Ising triangular tube, with J₁, J₂, J₃, J₄ and h

Each cell of an infinite triangular tube has spins a, b and c, each ±1. A prime marks a spin of the previous cell. The energy is the sum over cells of w = J₁(ab + bc + ac) + J₂(aa′ + bb′ + cc′) + J₃(ab′ + bc′ + ca′) + J₄(aba′b′ + bcb′c′ + aca′c′) − h(a + b + c). Bound the least energy per cell, E₀, over all sequences, for (J₁, J₂, J₃, J₄, h) = (2, −2, 1, 1, 1), (6, 1, 4, 2, 6) and (1, −1, −1, 2, 5).

A sequence is a walk v → v′ on 8 states, the last cell, and w(x) is the cost of appending x. For any function u, u(v′) − u(v) telescopes, so E₀ ≥ min [w + u(v′) − u(v)] over all steps. Any cycle's mean cost is an upper bound, and the best u reaches the minimum mean cycle.

For (2, −2, 1, 1, 1), no step is cheaper than appending ++− to +−−, so E₀ ≥ −2 − 2 − 3 − 1 − 1 = −9. Let fₖ(v) = min [w + fₖ₋₁(v′)], with f₀ = 0, be the least cost of k steps from v.

v | w(+++) | w(++−) | w(+−+) | w(+−−) | w(−++) | w(−+−) | w(−−+) | w(−−−) | f₁ | f₂ | f₃ | f₄
+++ | 3 | −5 | −5 | −1 | −5 | −1 | −1 | 15 | −5 | −12 | −21 | −28
++− | 1 | −7 | 1 | −3 | −3 | −7 | 9 | 9 | −7 | −16 | −23 | −32
+−+ | 1 | −3 | −7 | −7 | 1 | 9 | −3 | 9 | −7 | −16 | −23 | −32
+−− | 3 | −9 | −5 | −5 | 7 | −1 | 3 | 7 | −9 | −16 | −25 | −32
−++ | 1 | 1 | −3 | 9 | −7 | −3 | −7 | 9 | −7 | −16 | −23 | −32
−+− | 3 | −5 | 7 | 3 | −9 | −5 | −1 | 7 | −9 | −16 | −25 | −32
−−+ | 3 | 7 | −9 | −1 | −5 | 3 | −5 | 7 | −9 | −16 | −25 | −32
−−− | 9 | −3 | −3 | −3 | −3 | −3 | −3 | 9 | −3 | −12 | −19 | −28

Cutting the walk into free pieces of k steps gives E₀ ≥ min fₖ/k = −9, −8, −25/3, −8. Karp's algorithm finds the cycle (++− −+− −++ −−+ +−+ +−−), which gives E₀ ≤ −8, leaving gaps of 5.0%, 0, 1.7%, 0. Gaps are relative to the full range of the energy per cell, from the minimum to the maximum mean cycle, 20. Take u = min [fₖ + 8k] over k = 0 to 4. Then no excess Δ = w + u(v′) − u(v) + 8 is negative:

v | u | Δ(+++) | Δ(++−) | Δ(+−+) | Δ(+−−) | Δ(−++) | Δ(−+−) | Δ(−−+) | Δ(−−−)
+++ | 0 | 11 | 3 | 3 | 6 | 3 | 6 | 6 | 23
++− | 0 | 9 | 1 | 9 | 4 | 5 | 0 | 16 | 17
+−+ | 0 | 9 | 5 | 1 | 0 | 9 | 16 | 4 | 17
+−− | −1 | 12 | 0 | 4 | 3 | 16 | 7 | 11 | 16
−++ | 0 | 9 | 9 | 5 | 16 | 1 | 4 | 0 | 17
−+− | −1 | 12 | 4 | 16 | 11 | 0 | 3 | 7 | 16
−−+ | −1 | 12 | 16 | 0 | 7 | 4 | 11 | 3 | 16
−−− | 0 | 17 | 5 | 5 | 4 | 5 | 4 | 4 | 17

Δ vanishes along +−− → ++− → −+− → −++ → −−+ → +−+ → +−−, which repeats (++− −+− −++ −−+ +−+ +−−), so E₀ = J₂ − J₁ − 3J₃ − J₄ = −8. No other cycle ties. A cheapest fault, …(++− −+− −++ −−+ +−+ +−−) ++− ++− −+− −++ −−+ +−+ +−− (++− −+− −++ −−+ +−+ +−−)…, pays 1 on ++− → ++−. Now vary J₂ alone. As E₀ is concave, certificates at the crossings and limits (not shown) prove the whole table.

a ground state | E₀ | range
(++−) | 3J₂ − 1 | J₂ ≤ −5/2
(++− −+− −++ −−+ +−+ +−−) | J₂ − 6 | −5/2 ≤ J₂ ≤ 1/2
(++− −++ +−+) | −5 − J₂ | 1/2 ≤ J₂ ≤ 7/2
(++− −−+) | 2 − 3J₂ | J₂ ≥ 7/2

For (6, 1, 4, 2, 6), no step is cheaper than appending ++− to +−−, so E₀ ≥ −6 + 1 − 12 − 2 − 6 = −25.

v | w(+++) | w(++−) | w(+−+) | w(+−−) | w(−++) | w(−+−) | w(−−+) | w(−−−) | f₁ | f₂ | f₃ | f₄
+++ | 21 | −9 | −9 | −7 | −9 | −7 | −7 | 27 | −9 | −32 | −51 | −70
++− | 3 | −7 | −3 | 3 | −19 | −13 | 7 | 29 | −19 | −38 | −57 | −76
+−+ | 3 | −19 | −7 | −13 | −3 | 7 | 3 | 29 | −19 | −38 | −57 | −76
+−− | −7 | −25 | −9 | 5 | −5 | −7 | 9 | 39 | −25 | −44 | −63 | −82
−++ | 3 | −3 | −19 | 7 | −7 | 3 | −13 | 29 | −19 | −38 | −57 | −76
−+− | −7 | −9 | −5 | 9 | −25 | 5 | −7 | 39 | −25 | −44 | −63 | −82
−−+ | −7 | −5 | −25 | −7 | −9 | 9 | 5 | 39 | −25 | −44 | −63 | −82
−−− | −9 | −19 | −19 | 3 | −19 | 3 | 3 | 57 | −19 | −38 | −57 | −76

So E₀ ≥ min fₖ/k = −25, −22, −21, −41/2. Karp's algorithm finds the cycle (++− −++ +−+), which gives E₀ ≤ −19, leaving gaps of 7.9%, 3.9%, 2.6%, 2.0%. Gaps are relative to the full range, 76. Take u = min [fₖ + 19k] over k = 0 to 4. Then no excess Δ = w + u(v′) − u(v) + 19 is negative:

v | u | Δ(+++) | Δ(++−) | Δ(+−+) | Δ(+−−) | Δ(−++) | Δ(−+−) | Δ(−−+) | Δ(−−−)
+++ | 0 | 40 | 10 | 10 | 6 | 10 | 6 | 6 | 46
++− | 0 | 22 | 12 | 16 | 16 | 0 | 0 | 20 | 48
+−+ | 0 | 22 | 0 | 12 | 0 | 16 | 20 | 16 | 48
+−− | −6 | 18 | 0 | 16 | 24 | 20 | 12 | 28 | 64
−++ | 0 | 22 | 16 | 0 | 20 | 12 | 16 | 0 | 48
−+− | −6 | 18 | 16 | 20 | 28 | 0 | 24 | 12 | 64
−−+ | −6 | 18 | 20 | 0 | 12 | 16 | 28 | 24 | 64
−−− | 0 | 10 | 0 | 0 | 16 | 0 | 16 | 16 | 76

Δ vanishes along +−+ → ++− → −++ → +−+, which repeats (++− −++ +−+), so E₀ = −J₁ − J₂ − J₃ − J₄ − h = −19. Other cycles, such as (++− −++ +−+ +−−), (++− −++ −−+ +−+) and (++− −+− −++ +−+), have no excess either. In all, 9 steps on 6 states lie on such cycles. The largest eigenvalue of their adjacency matrix is the root 1.6180 of x² − x − 1, whose logarithm, 0.481, is the residual entropy per cell. Now vary h ≥ 0 alone.

a ground state | E₀ | range
(++− −+− −++ −−+ +−+ +−−) | −19 | 0 ≤ h ≤ 6
(++− −++ +−+) | −13 − h | 6 ≤ h ≤ 22
(+++ ++−) | 9 − 2h | 22 ≤ h ≤ 30
(+++) | 39 − 3h | h ≥ 30

For (1, −1, −1, 2, 5), no step is cheaper than appending +++ to ++−, so E₀ ≥ 3 − 1 − 1 − 2 − 15 = −16.

v | w(+++) | w(++−) | w(+−+) | w(+−−) | w(−++) | w(−+−) | w(−−+) | w(−−−) | f₁ | f₂ | f₃ | f₄
+++ | −12 | −10 | −10 | 4 | −10 | 4 | 4 | 30 | −12 | −26 | −38 | −52
++− | −16 | −2 | −10 | 0 | −6 | 4 | 12 | 18 | −16 | −28 | −42 | −54
+−+ | −16 | −6 | −2 | 4 | −10 | 12 | 0 | 18 | −16 | −28 | −42 | −54
+−− | −12 | −6 | −10 | 8 | 2 | 4 | 0 | 14 | −12 | −26 | −38 | −52
−++ | −16 | −10 | −6 | 12 | −2 | 0 | 4 | 18 | −16 | −28 | −42 | −54
−+− | −12 | −10 | 2 | 0 | −6 | 8 | 4 | 14 | −12 | −26 | −38 | −52
−−+ | −12 | 2 | −6 | 4 | −10 | 0 | 8 | 14 | −12 | −26 | −38 | −52
−−− | 0 | −6 | −6 | 0 | −6 | 0 | 0 | 18 | −6 | −22 | −34 | −48

So E₀ ≥ min fₖ/k = −16, −14, −14, −27/2. Karp's algorithm finds the cycle (+++ ++−), which gives E₀ ≤ −13, leaving gaps of 9.7%, 3.2%, 3.2%, 1.6%. Gaps are relative to the full range, 31. Take u = min [fₖ + 13k] over k = 0 to 4. Then no excess Δ = w + u(v′) − u(v) + 13 is negative:

v | u | Δ(+++) | Δ(++−) | Δ(+−+) | Δ(+−−) | Δ(−++) | Δ(−+−) | Δ(−−+) | Δ(−−−)
+++ | 0 | 1 | 0 | 0 | 17 | 0 | 17 | 17 | 43
++− | −3 | 0 | 11 | 3 | 16 | 7 | 20 | 28 | 34
+−+ | −3 | 0 | 7 | 11 | 20 | 3 | 28 | 16 | 34
+−− | 0 | 1 | 4 | 0 | 21 | 12 | 17 | 13 | 27
−++ | −3 | 0 | 3 | 7 | 28 | 11 | 16 | 20 | 34
−+− | 0 | 1 | 0 | 12 | 13 | 4 | 21 | 17 | 27
−−+ | 0 | 1 | 12 | 4 | 17 | 0 | 13 | 21 | 27
−−− | 0 | 13 | 4 | 4 | 13 | 4 | 13 | 13 | 31

Δ vanishes along ++− → +++ → ++−, which repeats (+++ ++−), so E₀ = J₁ + J₂ + J₃ − J₄ − 2h = −13. Other cycles, such as (+++ +−+) and (+++ −++), have no excess either. In all, 6 steps on 4 states lie on such cycles. The largest eigenvalue of their adjacency matrix is the root 1.7321 of x² − 3, whose logarithm, 0.549, is the residual entropy per cell. Now vary J₂ alone.

a ground state | E₀ | range
(+++) | 3J₂ − 9 | J₂ ≤ −3/2
(+++ ++−) | J₂ − 12 | −3/2 ≤ J₂ ≤ 1/2
(++− +−+ −++) | −11 − J₂ | 1/2 ≤ J₂ ≤ 15/2
(++− −−+) | 4 − 3J₂ | J₂ ≥ 15/2